Frustrating spins 1/2 on a 10-site fragment of the kagome lattice

All 10 sites have spin s = 1/2. H = Σ J Sᵢ·Sⱼ over 13 bonds:
J = 1 on 1–3, 2–3, 3–4, 3–6, 4–5, 6–8, 6–9, 7–8, 8–10
J = x on 1–2, 4–6, 7–10, 8–9
As x rises from 0, bound the first point x* at which the ground state's total spin changes.

Bounds are rounded outwards (lower ones down, upper ones up), and the intercepts and slopes of the states' lines are rounded up. Percentages come from the printed bounds.

Write H = A + xB. For x ≤ 0, Lieb–Mattis applies to the sublattices {1,2,4,6,7,10} and {3,5,8,9}, of spins 6×1/2 = 3 and 4×1/2 = 2, so S = 1. Let E be the lowest energy with S = 1, and F that of the other 5 sectors. Certified diagonalization (<0.1 s) gives, at x = 0:
S | multiplets | energy ≥ | slope ⟨B⟩ ≤
0 | 42 | −3.760 | 0.683
1 | 90 | −3.819 | 0.742
2 | 75 | −3.188 | 0.715
3 | 35 | −2.344 | 0.700
4 | 9 | −0.442 | 0.966
The one sector left out has energy ≥ 2.249.

Split B into solvable pieces:
  S₁·S₂ ≥ −(1/2)×(1/2 + 1) = −0.75
  S₄·S₆ ≥ −(1/2)×(1/2 + 1) = −0.75
  S₇·S₁₀ ≥ −(1/2)×(1/2 + 1) = −0.75
  S₈·S₉ ≥ −(1/2)×(1/2 + 1) = −0.75
So B ≥ −0.75 − 0.75 − 0.75 − 0.75 = −3. By Weyl, F ≥ −3.76 − 3x while E's state at x = 0 gives E ≤ −3.818 + 0.742x, so x* ≥ 0.058/3.742 ≥ 0.0154.

E and F are concave, so they lie above their chords and below their states' lines ⟨A⟩ + x⟨B⟩. The spin holds while one of E's lines is under F's chords, and has changed once one of F's lines is under E's chords. A coarse scan first finds the spin changed at x = 1, so start there.
x = 1: E ≥ −3.432 with line −2.746 − 0.684x, and F ≥ −3.751 (S = 0) with line −1.499 − 2.249x.
  −3.818 + 0.742x minus F's chord is −0.058 at 0 and 0.675 at 1, so x* ≥ 1×0.058/0.733 ≥ 0.079.
  −1.499 − 2.249x minus E's chord is 2.32 at 0 and −0.316 at 1, so x* ≤ 1×2.32/2.636 ≤ 0.89.
x = 0.5: E ≥ −3.482 with line −3.776 + 0.591x, and F ≥ −3.454 (S = 0) with line −3.718 + 0.531x.
  [0, 0.5] is safe: at worst, where two of E's lines meet at 0.042/0.151, −3.611 < −3.590.
  −3.776 + 0.591x minus F's chord is −0.0265 at 0.5 and 0.566 at 1, so x* ≥ 0.5 + 0.5×0.0265/0.5925 ≥ 0.52.
  −1.499 − 2.249x minus E's chord is 0.8585 at 0.5 and −0.316 at 1, so x* ≤ 0.5 + 0.5×0.8585/1.1745 ≤ 0.87.
x = 0.7: E ≥ −3.373 with line −3.719 + 0.497x, and F ≥ −3.356 (S = 0) with line −3.663 + 0.44x.
  [0.5, 0.7] is safe: at worst, at 0.7, −3.371 < −3.356.
  −3.719 + 0.497x minus F's chord is −0.0151 at 0.7 and 0.529 at 1, so x* ≥ 0.7 + 0.3×0.0151/0.5441 ≥ 0.70.
  −1.499 − 2.249x minus E's chord is 0.2997 at 0.7 and −0.316 at 1, so x* ≤ 0.7 + 0.3×0.2997/0.6157 ≤ 0.85.
x = 0.8: E ≥ −3.326 with line −3.675 + 0.439x, and F ≥ −3.315 (S = 0) with line −3.621 + 0.384x.
  [0.7, 0.8] is safe: at worst, at 0.8, −3.323 < −3.315.
  −3.675 + 0.439x minus F's chord is −0.0088 at 0.8 and 0.515 at 1, so x* ≥ 0.8 + 0.2×0.0088/0.5238 ≥ 0.803.
  −1.499 − 2.249x minus E's chord is 0.0278 at 0.8 and −0.316 at 1, so x* ≤ 0.8 + 0.2×0.0278/0.3438 ≤ 0.817.
x = 0.82: E ≥ −3.319 with line −2.853 − 0.5682x, and F ≥ −3.3506 (S = 0) with line −1.5537 − 2.1912x.
  −3.675 + 0.439x minus F's chord is −0.0088 at 0.8 and 0.03558 at 0.82, so x* ≥ 0.8 + 0.02×0.0088/0.04438 ≥ 0.8039.
  −1.5537 − 2.1912x minus E's chord is 0.01934 at 0.8 and −0.031484 at 0.82, so x* ≤ 0.8 + 0.02×0.01934/0.050824 ≤ 0.8077.
x = 0.805: E ≥ −3.3232 with line −3.6732 + 0.435x, and F ≥ −3.3178 (S = 0) with line −1.5571 − 2.187x.
  [0.8, 0.805] is safe: at worst, at 0.805, −3.323 < −3.318.
  −3.6732 + 0.435x minus F's chord is −0.005225 at 0.805 and 0.0341 at 0.82, so x* ≥ 0.805 + 0.015×0.005225/0.039325 ≥ 0.8069.
  −1.5571 − 2.187x minus E's chord is 0.005565 at 0.805 and −0.03144 at 0.82, so x* ≤ 0.805 + 0.015×0.005565/0.037005 ≤ 0.8073.

So 0.8069 ≤ x* ≤ 0.8073. The width is 0.050% of the lower end, and Weyl's bound reached 1.9% of that end. To first order in x, S = 0 would cross at (−3.76 + 3.819)/(0.742 − 0.683) ≈ 1.00. Classical spins start to cant near 0.500. Further diagonalization finds a ground state with S = 0 at x = 0.809, 1, 1.5, 2, 3, 5 and 10.